Finite-size gap criteria for a qutrit chain with a matrix-product ground state

On an infinite chain with the states |0⟩, |1⟩, |2⟩, Ω has amplitudes ⋯A(s₁)A(s₂)⋯, where
A(0) = [[0,0,1], [−2,0,2], [0,0,0]]
A(1) = [[0,2,0], [0,−1,0], [0,0,0]]
A(2) = [[0,0,0], [0,0,0], [2,0,0]]
In H = Σhᵢ, each h projects 3 adjacent sites on the kernel of their density matrix in Ω. Bound the bulk gap Δ.

All bounds are rounded outwards (lower ones down, upper ones up). The percentage width comes from the printed bounds.

The entries of A(s₁)A(s₂)A(s₃) give the 3-site states that occur in Ω:
(1,1): 8|102⟩ + 4|110⟩
(1,2): 4|021⟩ − 8|101⟩ + 2|111⟩
(1,3): 2|020⟩ − 4|100⟩ − 4|110⟩
(2,1): −4|002⟩ + 8|010⟩ − 4|102⟩ − 2|110⟩
(2,2): 4|011⟩ + 8|021⟩ + 4|101⟩ − |111⟩
(2,3): −8|010⟩ + 4|020⟩ + 2|100⟩ + 2|110⟩
(3,1): 4|202⟩ − 8|210⟩
(3,2): −4|211⟩
(3,3): 8|210⟩
They span 9 of 27 dimensions. Products of length 3 span all 3×3 matrices and 4 sites have exactly 9 zero-energy states. So on any longer stretch those differ only by their end indices, and Ω is the infinite chain's only one. The range of h is the orthogonal complement, spanned by these orthogonal vectors (squared norms in brackets):
φ₁ = |000⟩ (1); φ₂ = |001⟩ (1); φ₃ = |012⟩ (1); φ₄ = |022⟩ (1); φ₅ = |112⟩ (1); φ₆ = |120⟩ (1); φ₇ = |121⟩ (1); φ₈ = |122⟩ (1); φ₉ = |200⟩ (1); φ₁₀ = |201⟩ (1); φ₁₁ = |212⟩ (1); φ₁₂ = |220⟩ (1); φ₁₃ = |221⟩ (1); φ₁₄ = |222⟩ (1)
φ₁₅ = 2|100⟩ + |102⟩ − 2|110⟩ (9); φ₁₆ = 90|002⟩ + 45|010⟩ + 72|020⟩ + 20|100⟩ − 8|102⟩ + 16|110⟩ (16029)
φ₁₇ = |101⟩ + 4|111⟩ (17); φ₁₈ = 85|011⟩ − 34|021⟩ − 16|101⟩ + 4|111⟩ (8653)

H² is H plus anticommutators, and only those of overlapping terms can be negative. Projectors obey {h₁,h₂} ≥ −c(h₁ + h₂), where c² is the largest eigenvalue x < 1 of h₁h₂. Its distinct blocks with such an x above 0, with the inner products of the unnormalized vectors:
φ₁|2⟩, φ₂|0⟩, φ₁₅|0⟩, φ₁₅|2⟩, φ₁₆|0⟩, φ₁₆|2⟩, φ₁₇|0⟩, φ₁₈|0⟩ against |1⟩φ₁, |0⟩φ₄, |1⟩φ₄, |0⟩φ₉, |0⟩φ₁₅, |1⟩φ₁₅, |0⟩φ₁₆, |1⟩φ₁₆: [[0,0,0,0,0,0,90,0], [0,0,0,0,0,0,45,0], [2,0,0,0,0,−4,0,32], [0,0,1,0,0,−2,0,196], [20,0,0,72,90,32,7380,−256], [0,90,−8,0,45,16,−360,1672], [0,0,0,0,0,−8,0,109], [0,0,0,0,−170,−8,1360,−656]]; x = 0.597
φ₂|1⟩, φ₁₅|1⟩, φ₁₆|1⟩, φ₁₇|1⟩, φ₁₈|1⟩ against |1⟩φ₂, |0⟩φ₁₀, |0⟩φ₁₇, |1⟩φ₁₇, |0⟩φ₁₈, |1⟩φ₁₈: [[0,0,0,0,85,0], [2,0,0,−2,0,−2], [20,72,45,16,−3780,16], [0,0,0,16,0,101], [0,0,340,16,340,−1344]]; x = 0.824
φ₉|2⟩, φ₁₀|0⟩ against |2⟩φ₁₅, |2⟩φ₁₆: [[0,90], [0,45]]; 1781x − 1125 = 0; x = 0.632
φ₁₀|1⟩ against |2⟩φ₁₇, |2⟩φ₁₈: [[0,85]]; 509x − 425 = 0; x = 425/509
So c ≤ 0.914, and likewise 0.951 at distance 2: H² ≥ (1 − 2Σc)H has coefficient −2.73 and fails.

Finite-size criteria. Let εₘ be the least nonzero level of m consecutive terms. Here ε₆ ≥ 0.0874, so for weights wⱼ the translates of (Σwⱼhⱼ)² sum to at least ε₆(Σwⱼ)²H/6, by Cauchy–Schwarz. That sum counts the products of terms n apart with weight qₙ = Σwⱼwⱼ₊ₙ. Compared with q₂H², it lacks only products of commuting terms, which are ≥ 0, and h² = h and {h,h′} ≤ h² + h′² bound its excess.
Knabe's flat weights: w = (1, 1, 1, 1, 1, 1), q = (6, 5, 4, 3, 2, 1), so 4H² + 4H ≥ (6²/6)·0.0874H, which is empty unless ε₆ > 2/3.
Gosset and Mozgunov's j(m + 1 − j): w = (3, 5, 6, 6, 5, 3), q = (140, 126, 96, 61, 30, 9), so 96H² + 104H ≥ (28²/6)·0.0874H, which is empty unless ε₆ > 39/49.

The transfer map E(X) = ΣA(s)XA(s)ᵀ is [[0,0,0,0,4,0,1], [0,0,0,0,−2,−2,2], [0,0,0,0,0,0,0], [0,0,−2,0,−2,0,2], [4,0,−4,0,1,−4,4], [0,0,0,0,0,0,0], [4,0,0,0,0,0,0]] on X₁₁,X₁₂,X₁₃,X₂₁,X₂₂,X₃₁,X₃₃ and 0 on X₂₃ (likewise transposed). From x⁶(x − 6)(x² + 5x + 10) = 0 its top eigenvalue is λ = 6, with left eigenvector L = [[30,0,−16], [0,24,0], [−16,0,21]] and right R = [[9,−2,0], [−2,12,0], [0,0,6]]. The next in modulus is 3.16e^(±0.79πi), so the correlation length is 1.56.

Upper bound. Superpose, with phases zˣ = e^(ikx), the states in which site x has B in place of A, where B(0) = e₁₁ − 2e₂₃, B(1) = 2e₁₂, B(2) = 4e₃₁ in matrix units eᵢⱼ. A term of H feels only the copies with B under it, and each φ with N ≠ 0 contributes:
φ | N = ⟨φ|BAA + zABA + z²AAB⟩ | tr(N†LNR)/‖φ‖²
φ₁ | −2ze₂₃ | 576
φ₂ | −4ze₂₂ | 4608
φ₉ | 2ze₃₃ | 504
φ₁₀ | 4ze₃₂ | 4032
φ₁₅ | (−8z+8z²)e₁₁ − 8z²e₁₃ + (4z−4z²)e₂₁ + 4z²e₂₃ | 6144 − 4608 cos k
φ₁₆ | (64z−64z²)e₁₁ + (36+288z+64z²)e₁₃ + (328z−328z²)e₂₁ + (−288+216z+328z²)e₂₃ | 6160.3 − 2235.4 cos k − 1645.5 cos 2k
φ₁₇ | −8z²e₁₂ + 4z²e₂₂ | 27648/17
φ₁₈ | (−34−272z−8z²)e₁₂ + (272−204z−336z²)e₂₂ | 10734 + 1819.7 cos k − 6061.0 cos 2k
The sum 34385 − 5024 cos k − 7707 cos 2k, over λ³tr(LR) = 147744, is the energy per site: 0.2758 at k = 2π/3. Less their component 11/19 along Ω, copies 0,1,2,3 sites apart overlap by 0.959, −439/1083, −0.117, 0.210, and the Fourier sum of all overlaps is the squared norm per site, 1.945. So Δ ≤ 0.142. The single mode Σₓe^(ikx)(Oₓ − ⟨O⟩)Ω with O = |2⟩⟨2| and k = 2π/3 gives 0.223. Optimizing B on 1, 2, 3, 4 sites (18, 54, 162, 486 parameters, 1 s) gives Δ ≤ 0.101, 0.0929, 0.0911, 0.0908 at k = 37π/48.

The lower bounds from each length follow, but no length makes a finite-size criterion positive. A semidefinite program also finds a γ for which H² − γH splits into positive m-term pieces and positive distant products, so Δ ≥ γ.
m | largest matrix | εₘ ≥ | unknowns in the program | γ | seconds
3 | 49 | 0.0931 | 214 | fails (≈ −0.089) | 0.1
4 | 130 | 0.0906 | 1888 | 0.0531 | 3
5 | 342 | 0.0860 | – | not run | 0.1
6 | 897 | 0.0874 | – | not run | 1

So 0.0531 ≤ Δ ≤ 0.0908, a width of 42% of the upper bound.

Multiplying A(1) by t and rebuilding h gives these brackets, from γ on 4 terms and B on 3 sites:
t | correlation length | Δ
1/3 | 1.54 | 0 to 0.0243
1/2 | 1.75 | 0 to 0.0464
1 | 1.56 | 0.0531 to 0.0911
2 | 1.06 | 0.157 to 0.163
3 | 0.810 | 0.225 to 0.227